Five particles on a line with contact forces, of masses 1, 1, 1, 1 and ∞

In the 1D continuum (ħ = 1), five particles with masses 1, 1, 1, 1 and ∞ have
H = p₁²/2 + p₂²/2 + p₃²/2 + p₄²/2 − 2δ(x₁₂) − 2δ(x₁₃) − 2δ(x₁₄) − 3δ(x₁₅) − 2δ(x₂₃) − 2δ(x₂₄) − 3δ(x₂₅) + δ(x₃₄) − 2δ(x₃₅) − 2δ(x₄₅).
E is the bottom of the spectrum, with particle 5 fixed, with no exchange symmetry imposed. Here xᵢⱼ = xᵢ − xⱼ.

Final and intermediate bounds are rounded outwards (lower ones down, upper ones up). Percentage gaps come from the printed bounds.

1. Pairs. If the momentum k is conjugate to a separation x, the lowest level of ak² − gδ(x) is −g²/(4a). A sum of such terms is at least the sum of their minima, and repulsions can be dropped. If each particle splits its kinetic energy equally among its attractive pairs, they get a = 1/4, 7/24, 7/24, 1/8, 7/24, 7/24, 1/8, 1/6, 1/6, and E ≥ −(4/(1/4) + 4·4/(7/24) + 2·9/(1/8) + 2·4/(1/6))/4 = −460/7 ≥ −65.72.

2. Local energy. The kinks of ψ = exp(−(1/2)(2|x₁₂| + 2|x₁₃| + 2|x₁₄| + 6|x₁₅| + 2|x₂₃| + 2|x₂₄| + 6|x₂₅| − |x₃₄| + 4|x₃₅| + 4|x₄₅|)) cancel every δ. With the particles in a given order, ψ decays along each gap at a rate that sums the coefficients across it. Let Q = Σ (change of rate at a particle)²/(its mass). With rates in units of 1/2, Hψ/ψ = −(1/8)Q. Up to symmetry, with relative multiplicities marked ×, the orders are
12345 (×2): rates 12, 20, 19, 20; Q = 12² + 8² + 1² + 1² = 210
12354 (×2): rates 12, 20, 19, 7; Q = 12² + 8² + 1² + 7² = 258
12534 (×2): rates 12, 20, 16, 7; Q = 12² + 8² + 9² + 7² = 338
13245 (×2): rates 12, 15, 19, 20; Q = 12² + 3² + 4² + 1² = 170
13254 (×2): rates 12, 15, 19, 7; Q = 12² + 3² + 4² + 7² = 218
13425 (×2): rates 12, 15, 20, 20; Q = 12² + 3² + 5² = 178
13452 (×2): rates 12, 15, 20, 12; Q = 12² + 3² + 5² + 12² = 322
13524 (×2): rates 12, 15, 15, 7; Q = 12² + 3² + 8² + 7² = 266
13542: rates 12, 15, 15, 12; Q = 12² + 3² + 3² + 12² = 306
15234 (×2): rates 12, 20, 16, 7; Q = 12² + 4² + 9² + 7² = 290
15324 (×2): rates 12, 20, 15, 7; Q = 12² + 5² + 8² + 7² = 282
31245 (×2): rates 7, 15, 19, 20; Q = 7² + 8² + 4² + 1² = 130
31254 (×2): rates 7, 15, 19, 7; Q = 7² + 8² + 4² + 7² = 178
31425 (×2): rates 7, 15, 20, 20; Q = 7² + 8² + 5² = 138
31524: rates 7, 15, 15, 7; Q = 7² + 8² + 8² + 7² = 226
34125 (×2): rates 7, 16, 20, 20; Q = 7² + 9² + 4² = 146
By Barta's inequality the worst order, 12534, gives E ≥ −(1/8)·338 = −42.25.

3. The same ψ as a trial state. An order's weight is its relative multiplicity (1 unless marked) over the product of its rates:
Σ weights = 2/91200 + 2/31920 + 2/26880 + 2/68400 + 2/23940 + 2/72000 + 2/43200 + 2/18900 + 1/32400 + 2/26880 + 2/25200 + 2/39900 + 2/13965 + 2/42000 + 1/11025 + 2/44800 ≤ 0.0010127,
Σ weights·Q = 420/91200 + 516/31920 + 676/26880 + 340/68400 + 436/23940 + 356/72000 + 644/43200 + 532/18900 + 306/32400 + 580/26880 + 564/25200 + 260/39900 + 356/13965 + 276/42000 + 226/11025 + 292/44800 ≥ 0.23610,
so E ≤ −(1/8)·0.23610/0.0010127 ≤ −29.14.

Result: −42.25 ≤ E ≤ −29.14. Relative to the trial state's total binding, 29.14, the gaps are 126% (equal shares) and 45.0% (local energy). Orders equivalent to 12534 hold 7.3% of ψ², and those equivalent to 31254, with the largest weight, hold 14.1%.

The same argument bounds each pair of fragments. Their largest Q (0 for one without attraction) add up to one of these values, each shown for one split:
2345 and 1: 10² + 7² + 5² = 174
1245 and 3: 10² + 4² + 10² = 216
1234 and 5: 6² + 2² + 5² + 3² = 74
345 and 12: 3² + 5² + 2² + 2² = 42
245 and 13: 8² + 6² + 2² + 2² = 108
234 and 15: 4² + 3² + 1² + 6² = 62
125 and 34: 8² + 8² = 128
124 and 35: 4² + 4² + 4² = 48
So the break-up threshold is at least −(1/8)·216 = −27, and the cluster is bound by at least 2.14.

Second case. Five particles with masses 1, 1, 1, 1 and ∞ have
H = p₁²/2 + p₂²/2 + p₃²/2 + p₄²/2 − 6δ(x₁₃) − 6δ(x₁₄) − δ(x₁₅) − 6δ(x₂₃) − 6δ(x₂₄) − δ(x₂₅) − 4δ(x₃₄) − δ(x₃₅) − δ(x₄₅).

1. Pairs. If each particle splits its kinetic energy equally among its attractive pairs, they get a = 7/24, 7/24, 1/6, 7/24, 7/24, 1/6, 1/4, 1/8, 1/8, and E ≥ −(4·36/(7/24) + 2/(1/6) + 16/(1/4) + 2/(1/8))/4 = −1025/7 ≥ −146.43.

2. Local energy. The kinks of ψ = exp(−(3|x₁₃| + 3|x₁₄| + |x₁₅| + 3|x₂₃| + 3|x₂₄| + |x₂₅| + 2|x₃₄| + |x₃₅| + |x₄₅|)) cancel every δ. With rates in units of 1, Hψ/ψ = −(1/2)Q. Up to symmetry, with relative multiplicities marked ×, the orders are
12345 (×2): rates 7, 14, 11, 4; Q = 7² + 7² + 3² + 7² = 156
12354 (×2): rates 7, 14, 11, 9; Q = 7² + 7² + 3² + 9² = 188
12534 (×2): rates 7, 14, 14, 9; Q = 7² + 7² + 5² + 9² = 204
13245 (×2): rates 7, 10, 11, 4; Q = 7² + 3² + 1² + 7² = 108
13254 (×2): rates 7, 10, 11, 9; Q = 7² + 3² + 1² + 9² = 140
13425 (×2): rates 7, 10, 9, 4; Q = 7² + 3² + 1² + 5² = 84
13452 (×2): rates 7, 10, 9, 7; Q = 7² + 3² + 1² + 7² = 108
13524 (×2): rates 7, 10, 10, 9; Q = 7² + 3² + 1² + 9² = 140
13542: rates 7, 10, 10, 7; Q = 7² + 3² + 3² + 7² = 116
15234 (×2): rates 7, 9, 14, 9; Q = 7² + 5² + 5² + 9² = 180
15324 (×2): rates 7, 9, 10, 9; Q = 7² + 1² + 1² + 9² = 132
31245 (×2): rates 9, 10, 11, 4; Q = 9² + 1² + 1² + 7² = 132
31254 (×2): rates 9, 10, 11, 9; Q = 9² + 1² + 1² + 9² = 164
31425 (×2): rates 9, 10, 9, 4; Q = 9² + 1² + 1² + 5² = 108
31524: rates 9, 10, 10, 9; Q = 9² + 1² + 1² + 9² = 164
34125 (×2): rates 9, 14, 9, 4; Q = 9² + 5² + 5² + 5² = 156
By Barta's inequality the worst order, 12534, gives E ≥ −(1/2)·204 = −102.

3. The same ψ as a trial state.
Σ weights = 2/4312 + 2/9702 + 2/12348 + 2/3080 + 2/6930 + 2/2520 + 2/4410 + 2/6300 + 1/4900 + 2/7938 + 2/5670 + 2/3960 + 2/8910 + 2/3240 + 1/8100 + 2/4536 ≤ 0.0060545,
Σ weights·Q = 312/4312 + 376/9702 + 408/12348 + 216/3080 + 280/6930 + 168/2520 + 216/4410 + 280/6300 + 116/4900 + 360/7938 + 264/5670 + 264/3960 + 328/8910 + 216/3240 + 164/8100 + 312/4536 ≥ 0.78953,
so E ≤ −(1/2)·0.78953/0.0060545 ≤ −65.20.

Result: −102 ≤ E ≤ −65.20. Relative to the trial state's total binding, 65.20, the gaps are 125% (equal shares) and 56.4% (local energy). Orders equivalent to 12534 hold 2.7% of ψ², and those equivalent to 13425, with the largest weight, hold 13.1%.

The same argument bounds each pair of fragments. Their largest Q add up to one of these values, each shown for one split:
2345 and 1: 7² + 2² + 6² = 89
1245 and 3: 4² + 4² + 7² = 81
1234 and 5: 6² + 6² + 4² + 8² = 152
345 and 12: 3² + 3² = 18
245 and 13: 4² + 4² + 3² + 3² = 50
234 and 15: 6² + 1² + 5² + 1² = 63
125 and 34: 1² + 1² + 2² + 2² = 10
124 and 35: 3² + 3² + 6² + 1² = 55
So the break-up threshold is at least −(1/2)·152 = −76, which is too low for −65.20 to prove binding.

Third case. Five particles with masses 1, 1, 1, 1 and ∞ have
H = p₁²/2 + p₂²/2 + p₃²/2 + p₄²/2 − 2δ(x₁₃) − 2δ(x₁₄) − 3δ(x₁₅) − 2δ(x₂₃) − 2δ(x₂₄) − 3δ(x₂₅) − 2δ(x₃₄) − 4δ(x₃₅) − 4δ(x₄₅).

1. Pairs. If each particle splits its kinetic energy equally among its attractive pairs, they get a = 7/24, 7/24, 1/6, 7/24, 7/24, 1/6, 1/4, 1/8, 1/8, and E ≥ −(4·4/(7/24) + 2·9/(1/6) + 4/(1/4) + 2·16/(1/8))/4 = −761/7 ≥ −108.72.

2. Local energy. The kinks of ψ = exp(−(|x₁₃| + |x₁₄| + 3|x₁₅| + |x₂₃| + |x₂₄| + 3|x₂₅| + |x₃₄| + 4|x₃₅| + 4|x₄₅|)) cancel every δ. With rates in units of 1, Hψ/ψ = −(1/2)Q. Up to symmetry, with relative multiplicities marked ×, the orders are
12345 (×2): rates 5, 10, 13, 14; Q = 5² + 5² + 3² + 1² = 60
12354 (×2): rates 5, 10, 13, 7; Q = 5² + 5² + 3² + 7² = 108
12534 (×2): rates 5, 10, 12, 7; Q = 5² + 5² + 5² + 7² = 124
13245 (×2): rates 5, 10, 13, 14; Q = 5² + 5² + 3² + 1² = 60
13254 (×2): rates 5, 10, 13, 7; Q = 5² + 5² + 3² + 7² = 108
13425 (×2): rates 5, 10, 13, 14; Q = 5² + 5² + 3² + 1² = 60
13452 (×2): rates 5, 10, 13, 5; Q = 5² + 5² + 3² + 5² = 84
13524 (×2): rates 5, 10, 10, 7; Q = 5² + 5² + 3² + 7² = 108
13542: rates 5, 10, 10, 5; Q = 5² + 5² + 5² + 5² = 100
15234 (×2): rates 5, 13, 12, 7; Q = 5² + 1² + 5² + 7² = 100
15324 (×2): rates 5, 13, 10, 7; Q = 5² + 3² + 3² + 7² = 92
31245 (×2): rates 7, 10, 13, 14; Q = 7² + 3² + 3² + 1² = 68
31254 (×2): rates 7, 10, 13, 7; Q = 7² + 3² + 3² + 7² = 116
31425 (×2): rates 7, 10, 13, 14; Q = 7² + 3² + 3² + 1² = 68
31524: rates 7, 10, 10, 7; Q = 7² + 3² + 3² + 7² = 116
34125 (×2): rates 7, 12, 13, 14; Q = 7² + 5² + 1² + 1² = 76
By Barta's inequality the worst order, 12534, gives E ≥ −(1/2)·124 = −62.

3. The same ψ as a trial state.
Σ weights = 2/9100 + 2/4550 + 2/4200 + 2/9100 + 2/4550 + 2/9100 + 2/3250 + 2/3500 + 1/2500 + 2/5460 + 2/4550 + 2/12740 + 2/6370 + 2/12740 + 1/4900 + 2/15288 ≤ 0.0053702,
Σ weights·Q = 120/9100 + 216/4550 + 248/4200 + 120/9100 + 216/4550 + 120/9100 + 168/3250 + 216/3500 + 100/2500 + 200/5460 + 184/4550 + 136/12740 + 232/6370 + 136/12740 + 116/4900 + 152/15288 ≥ 0.51541,
so E ≤ −(1/2)·0.51541/0.0053702 ≤ −47.98.

Result: −62 ≤ E ≤ −47.98. Relative to the trial state's total binding, 47.98, the gaps are 127% (equal shares) and 29.2% (local energy). Orders equivalent to 12534 hold 8.9% of ψ², and those equivalent to 13452, with the largest weight, hold 11.5%.

The same argument bounds each pair of fragments. Their largest Q add up to one of these values, each shown for one split:
2345 and 1: 6² + 3² + 6² = 81
1245 and 3: 4² + 4² + 6² = 68
1234 and 5: 2² + 2² + 1² + 3² = 18
345 and 12: 5² + 5² = 50
245 and 13: 4² + 5² + 1² + 1² = 43
234 and 15: 2² + 2² + 3² = 17
125 and 34: 3² + 3² + 1² + 1² = 20
124 and 35: 1² + 1² + 2² + 4² = 22
So the break-up threshold is at least −(1/2)·81 = −40.5, and the cluster is bound by at least 7.48.